Casimir bounds for a Heisenberg magnet on the infinite stack of kagome layers

Site i has spin sᵢ and spin vector Sᵢ (ħ = 1), for which its name also stands. Letters name the sites of a cell, subscripts give the cell's coordinates, and H is the sum of h over all translations. Enclose the ground-state energy per cell, e₀, for
  (a) h = 3a₀₀₀·b₀₀₀ + 3a₀₀₀·c₀₀₀ + 3b₀₀₀·c₀₀₀ + 3a₁₀₀·b₀₀₀ + 3a₀₁₀·c₀₀₀ + 3b₀₁₀·c₁₀₀ + 5a₀₀₀·a₀₀₁ + 5b₀₀₀·b₀₀₁ + 5c₀₀₀·c₀₀₁, with all spins 5/2
  (b) h = 4a₀₀₀·b₀₀₀ + 4a₀₀₀·c₀₀₀ + 4b₀₀₀·c₀₀₀ + 4a₁₀₀·b₀₀₀ + 4a₀₁₀·c₀₀₀ + 4b₀₁₀·c₁₀₀ + a₀₀₀·a₀₀₁ + b₀₀₀·b₀₀₁ + c₀₀₀·c₀₀₁, with all spins 5/2

(a) Giving each term its own lowest eigenvalue, e₀ ≥ −1155/4. Larger blocks can do better, and the addition of angular momenta solves some of them. Translates of a term count as the same term.

If the spins of two groups of sites add up to p ≥ q, the scalar product of their spin vectors is at least −q(p + 1). Allowing stars (a site with some of its neighbours), write h as the sum of the left sides in
  a₀₀₁·(a₀₀₀ + a₀₀₂) ≥ −(5/2)·6 = −15
  (3/2)a₁₁₁·(a₁₁₀ + c₁₀₁ + b₀₁₁ + b₁₁₁ + c₁₁₁ + a₁₁₂) ≥ −(3/2)·(5/2)·16 = −60
  b₀₀₁·(b₀₀₀ + b₀₀₂) ≥ −15
  (3/2)b₀₁₁·(b₀₁₀ + c₁₀₁ + a₀₁₁ + c₀₁₁ + a₁₁₁ + b₀₁₂) ≥ −60
  c₀₀₁·(c₀₀₀ + c₀₀₂) ≥ −15
  (3/2)c₁₀₁·(c₁₀₀ + a₁₀₁ + b₁₀₁ + b₀₁₁ + a₁₁₁ + c₁₀₂) ≥ −60
The shared terms add up: 1·2 + (3/2)·2 = 5 for a₀₀₀·a₀₀₁, b₀₀₀·b₀₀₁, c₀₀₀·c₀₀₁; 3/2 + 3/2 = 3 for a₀₁₀·c₀₀₀, a₁₀₀·b₀₀₀, a₀₀₀·b₀₀₀, a₀₀₀·c₀₀₀, b₀₁₀·c₁₀₀, b₀₀₀·c₀₀₀. So e₀ ≥ −225.

Over all pairs of a group with total spin S, Σ Sᵢ·Sⱼ = [S(S+1) − Σ sᵢ(sᵢ+1)]/2. Allowing fully connected groups, write h as the sum of the left sides in
  (5/2)a₀₀₁·(a₀₀₀ + a₀₀₂) ≥ −(5/2)·(5/2)·6 = −75/2
  (5/2)b₀₀₁·(b₀₀₀ + b₀₀₂) ≥ −75/2
  (5/2)c₀₀₁·(c₀₀₀ + c₀₀₂) ≥ −75/2
  3[a₀₀₀·b₀₀₀ + a₀₀₀·c₀₀₀ + b₀₀₀·c₀₀₀] ≥ 3(3/4 − 3·(35/4))/2 = −153/4
  3[c₁₀₀·b₀₁₀ + c₁₀₀·a₁₁₀ + b₀₁₀·a₁₁₀] ≥ −153/4
Here (5/2)·2 = 5 for a₀₀₀·a₀₀₁, b₀₀₀·b₀₀₁, c₀₀₀·c₀₀₁. So e₀ ≥ −189. Allowing bipartite blocks (two groups with every bond between them) gains nothing.

For an upper bound, take coherent spins in a plane, with sites a to c at 0°, 240°, 120°, turning by 120°, 240° and 180° per cell along the axes. Each bond gives its coupling times sᵢsⱼ times a cosine. Leaving out any zeros, ⟨h⟩ = (75/4)·(−1/2) + (75/4)·(−1/2) + (75/4)·(−1/2) + (75/4)·(−1/2) + (75/4)·(−1/2) + (75/4)·(−1/2) + (125/4)·(−1) + (125/4)·(−1) + (125/4)·(−1) = −150.

Hence −189 ≤ e₀ ≤ −150, a gap of 26% of the trial energy's depth below the spectrum's mean (at 0).

(b) Term by term, e₀ ≥ −945/4.

Allowing stars, write h as the sum of the left sides in
  (3/2)a₁₁₀·(c₁₀₀ + b₀₁₀ + b₁₁₀ + c₁₁₀) ≥ −(3/2)·(5/2)·11 = −165/4
  (1/2)a₁₁₁·(a₁₁₀ + c₁₀₁ + b₀₁₁ + b₁₁₁ + c₁₁₁ + a₁₁₂) ≥ −(1/2)·(5/2)·16 = −20
  (3/2)b₀₁₀·(c₁₀₀ + a₀₁₀ + c₀₁₀ + a₁₁₀) ≥ −165/4
  (1/2)b₀₁₁·(b₀₁₀ + c₁₀₁ + a₀₁₁ + c₀₁₁ + a₁₁₁ + b₀₁₂) ≥ −20
  (3/2)c₁₀₀·(a₁₀₀ + b₁₀₀ + b₀₁₀ + a₁₁₀) ≥ −165/4
  (1/2)c₁₀₁·(c₁₀₀ + a₁₀₁ + b₁₀₁ + b₀₁₁ + a₁₁₁ + c₁₀₂) ≥ −20
Here 3/2 + 1/2 + 3/2 + 1/2 = 4 for a₀₁₀·c₀₀₀, a₁₀₀·b₀₀₀, a₀₀₀·b₀₀₀, a₀₀₀·c₀₀₀, b₀₁₀·c₁₀₀, b₀₀₀·c₀₀₀; (1/2)·2 = 1 for a₀₀₀·a₀₀₁, b₀₀₀·b₀₀₁, c₀₀₀·c₀₀₁. So e₀ ≥ −735/4 = −183.75.

Allowing fully connected groups, write h as the sum of the left sides in
  (1/2)a₀₀₁·(a₀₀₀ + a₀₀₂) ≥ −(1/2)·(5/2)·6 = −15/2
  (1/2)b₀₀₁·(b₀₀₀ + b₀₀₂) ≥ −15/2
  (1/2)c₀₀₁·(c₀₀₀ + c₀₀₂) ≥ −15/2
  4[a₀₀₀·b₀₀₀ + a₀₀₀·c₀₀₀ + b₀₀₀·c₀₀₀] ≥ 4(3/4 − 3·(35/4))/2 = −51
  4[c₁₀₀·b₀₁₀ + c₁₀₀·a₁₁₀ + b₀₁₀·a₁₁₀] ≥ −51
Here (1/2)·2 = 1 for a₀₀₀·a₀₀₁, b₀₀₀·b₀₀₁, c₀₀₀·c₀₀₁. So e₀ ≥ −249/2 = −124.5. Allowing bipartite blocks gains nothing.

For an upper bound, take coherent spins in a plane, with sites a to c at 0°, 120°, 240°, turning by 240°, 120° and 180° per cell along the axes. Then ⟨h⟩ = 25·(−1/2) + 25·(−1/2) + 25·(−1/2) + 25·(−1/2) + 25·(−1/2) + 25·(−1/2) + (25/4)·(−1) + (25/4)·(−1) + (25/4)·(−1) = −375/4 = −93.75.

Hence −124.5 ≤ e₀ ≤ −93.75, a gap of 33% of the trial energy's depth below the spectrum's mean (at 0).